Ground-state energy of a 1:2 mixture of parallel dipoles with Z = 1 and 3 in 2 dimensions

Classical parallel dipoles of the species P and Q, with moments Z = 1 and 3, fill a plane in the proportions 1:2. The pair energy is Z_i Z_j/r³. The dipoles are normal to the plane, and there is one per unit area on average. Bound E₀, the infimum of the energy per formula unit PQ₂ over all periodic arrangements, with any cell.

Bounds are rounded outwards (lower ones down, upper ones up). Gaps and other differences come from the printed bounds.

Write 1/r³ = (2/√π) ∫ √τ exp(−τr²) dτ. Each Gaussian is nonnegative and so is its transform, so it contributes at least the larger of 0 and ½[(49/3)π/τ − 19], from the mean density and ΣZ² = 19. They cross at τ = (49/57)π. Integrating gives Onsager's smearing bound, E₀ ≥ (4π/3) × 19 × (49/57)^(3/2) ≥ 63.43.

A crystal with the energy ε per particle at density 1 has ερ^(3/2) at density ρ. Coexisting crystals at equal pressure then have the mean energy ⟨ε^(2/5)⟩^(5/2), so the table gives ε^(2/5). It has the pure crystals and the best compounds tried (overall or for this composition), whose free parameters are tuned within a range.
formula | structure type | if unmixed | change | value, at most
P | triangular | – | – | 1.816362
Q | triangular | – | – | 4.374208
PQ | checkerboard | 3.095285 | −0.0082 | 3.087073
PQ | alternating rows (b/a = 1.3) | 3.095285 | −0.0067 | 3.088551
PQ₂ | double rows (b/a = 4.1) | 3.521593 | −0.0059 | 3.515678
PQ₂ | snub square | 3.521593 | 0.0028 | 3.524344
PQ₂ | centred honeycomb | 3.521593 | 0.0060 | 3.527641
P₂Q | double rows (b/a = 2.43) | 2.668977 | −0.012 | 2.657267
P₂Q | centred honeycomb | 2.668977 | −0.011 | 2.657773
P₄Q | squares in squares | 2.327931 | −0.011 | 2.317304
The lowest combination with the right composition is PQ₂, with E ≤ 69.526. Here PQ₂ is c2mm with a = 1.210 and b/a = 4.101, Q at (0, 0.352), P at (0, 0).

More generally, replace each pair energy by a smooth h_ij(r) that is no larger. If the matrix of Fourier transforms ĥ_ij(k) is positive semidefinite, the sum of h over all pairs and self-pairs is a sum of squares over k, so keeping k = 0 alone gives E₀ ≥ [Σ n_i n_j ĥ_ij(0)/3 − Σ n_i h_ii(0)]/2, where n = 1, 2. A semidefinite program takes h_ij as a Gaussian-smoothed pair energy plus a polynomial in r² times a Gaussian, and interval arithmetic verifies it. Its dual is the relaxed optimum, a set of neighbour shells (uncertified, and counted only above 0.02 neighbours) that no crystal need have. The table has the nearest shell of each kind of pair. Gaps are relative to the size of the upper bound.
method | P around P | Q around P | Q around Q | lower bound | gap | seconds (per Gaussian width)
Gaussians | – | – | – | 63.43 | 8.8% | –
degree 3 | – | 5.3 at 1.01 | 4.45 at 1.20 | 68.919 | 0.87% | 0.5
degree 7 | 4.24 at 1.75 | 4.91 at 1.00 | 4.2 at 1.19 | 69.142 | 0.55% | 0.5
degree 15 | 1.4 at 1.66 | 4.88 at 1.00 | 4.13 at 1.19 | 69.170 | 0.51% | 0.98
degree 25 | 1.11 at 1.65 | 4.88 at 0.99 | 4.13 at 1.19 | 69.171 | 0.51% | 1.9
So 69.171 ≤ E₀ ≤ 69.526. For comparison, PQ₂ has 2 P around P at 1.21, 4 Q around P at 0.95 and 2 Q around Q at 1.18.

Do the species mix? For one species with Z = 1 at density 1, the same method proves an energy ε of at least 4.4463725 per particle. By scaling, a fully separated state, whatever its crystals, has E ≥ 3[Σ n (Z²ε)^(2/5)/3]^(5/2) ≥ 69.818, and the pure crystals above give E ≤ 69.819. The combination above is lower, so mixing saves between 0.292 and 0.648 per formula unit.